Frustrated array of π junctions on the face-centred cubic lattice: moment bootstrap

On the infinite face-centred cubic lattice, each site has a phase θ and an integer charge n = −i∂/∂θ. A site has 12 neighbours. With θ_ij = θ_i − θ_j,
H = ½ Σ n_i² + 0.1 Σ_⟨ij⟩ cos θ_ij.
Bound the ground-state energy per site, e.

Bounds and proved ranges are rounded outwards (lower ends down, upper ends up). Gaps come from the rounded bounds.

A first lower bound is an uncertainty relation. Let C + iS = −0.1 Σ_j exp i(θ − θ_j) around a site, so that C² + S² ≤ 1.44. For A = n − i(1/2)S, A†A ≥ 0 reads n² ≥ ½C − ¼S². A site's energy is at least ½n² − ½C ≥ (1/8)C² − ¼C − 0.18, so e ≥ −0.305.

Trial states give the upper bounds 0 from mean-field theory, which has n = 0; −0.00620 from a product of clusters of 4 sites.

The bootstrap works with the moments of a large periodic lattice's ground state, which stays a ground state when averaged over the space group, complex conjugation, the global phase and (θ, n) → (−θ, −n). Let 1 be a neighbour of site 0, with a prime for another such neighbour, and average over the choices. Products are Weyl-ordered. Then
e = ½⟨n²⟩ + 0.6⟨cos(θ₀ − θ₁)⟩.
Minimizing this under constraints that the ground state obeys gives a lower bound. For any operators O, the matrix ⟨O†O′⟩ is positive (positivity), and ⟨[H, O]⟩ = 0 (stationarity). As no O can lower the energy, the matrix G(O, O′) = ½⟨O†[H, O′] + O′†[H, O]⟩ is positive too (stability). For example,
⟨[H, n₀ exp i(θ₀ − θ₁)]⟩ = 0.05 + 0.55⟨cos(θ₁ − θ₁′)⟩ − ⟨n₀n₁ cos(θ₀ − θ₁)⟩ + ⟨n₀² cos(θ₀ − θ₁)⟩ − 0.05⟨cos(2θ₀ − 2θ₁)⟩ − 0.55⟨cos(2θ₀ − θ₁ − θ₁′)⟩ = 0
G(n, n) = −0.6⟨cos(θ₀ − θ₁)⟩
G(exp(iθ), exp(iθ)) = 1/2
G(n exp(iθ), n exp(iθ)) = 1/8 + (3/2)⟨n²⟩ − 0.6⟨cos(θ₀ − θ₁)⟩
G(exp(iθ), n exp(iθ)) = 1/4 + ⟨n²⟩

The first rung is positivity for the operators 1, n₀, and n_j and exp ±iθ_0j for the 12 neighbours j of site 0. Later rungs add stationarity and stability, which grow with the moments in use, and these groups of operators (not counting any that the first rung has):
phases (13 operators): exp iθ within one step
doubles (24 operators): exp 2iθ_ij on bonds at site 0
kicks (74 operators): exp iθ_i times 1, n_i, n_j or exp iθ_ij on the same bonds
currents (48 operators): n_i exp ±iθ_ij there
Each dual certificate is checked in interval arithmetic. Its residual is controlled by a priori bounds from ⟨n²⟩ ≤ 1.3, which holds because e is at most the energy of n = 0.

Each row keeps the earlier constraints. Where there was a choice, the first column shows the gap that each candidate would leave, and the best was taken. Gaps to −0.00620 are relative to the best trial state's gain over the state n = 0, which is 0.00620.
gap if added | added | moments | largest matrix | e ≥ | gap | seconds (other candidates excluded)
– | first rung | 14 | 38 | −0.08162 | 1216% | 0.02
phases 1216%, doubles 1216%, kicks 526%, currents 530%, stationarity 1216%, stability 1216% | kicks | 44 | 74 | −0.03880 | 526% | 0.1
phases 526%, doubles 526%, currents 526%, stationarity 511%, stability 525% | stationarity | 44 | 74 | −0.03788 | 511% | 0.1
phases 511%, doubles 511%, currents 496%, stability 487% | stability | 258 | 74 | −0.03641 | 487% | 0.8
phases 487%, doubles 481%, currents 470% | currents | 258 | 86 | −0.03531 | 470% | 1
phases 470%, doubles 467% | doubles | 354 | 110 | −0.03513 | 467% | 3
– | phases | 354 | 110 | −0.03513 | 467% | 3
The last rung has 34 stationarity equations. Its gap is 495% without stability, 489% without stationarity, 481% without currents, 475% without kicks, 470% without doubles and still 467% without phases.

Some optimal moments of the first and last rungs follow. They are uncertified, and quantities at an optimum use their unrounded values. Extremizing a moment on the last rung, with the energy held below the best trial state's, proves a range for it. A dash marks a first-rung moment that isn't in e.
moment | first rung | last rung | proved range
⟨n²⟩ | 0.07 | 0.08 | 0.02 to 0.20
⟨cos(θ₀ − θ₁)⟩ | −0.20 | −0.12 | −0.18 to −0.04
⟨n₀n₁⟩ | – | −0.01 | −0.05 to 0.07
⟨cos(2θ₀ − 2θ₁)⟩ | – | 0.02 | −0.08 to 0.09
At the last optimum, G(exp(iθ), n exp(iθ))² ≤ G(exp(iθ), exp(iθ)) G(n exp(iθ), n exp(iθ)) reads 0.329² ≤ 0.500 × 0.317. In all, −0.03513 ≤ e ≤ −0.00620. Fitted to the last rung's moments, the operator A ≈ n₀ + 0.1i Σ_j sin θ_0j − 0.0052i Σ_j sin 2θ_0j has ⟨A†A⟩ = 0.000010 before rounding, against 0.079 for its first term alone, so its square is a nearly tight constraint.

With kicks, stationarity, stability, currents and doubles added, at other Josephson couplings:
factor | e ≥ | trial state's e | ⟨n²⟩
1/4 | −0.0019 | −0.0004 | 0.0029 to 0.0099
1/2 | −0.0082 | −0.0017 | 0.008 to 0.054
2 | −0.126 | −0.041 | 0.04 to 0.46
4 | −0.38 | −0.24 | 0.14 to 0.66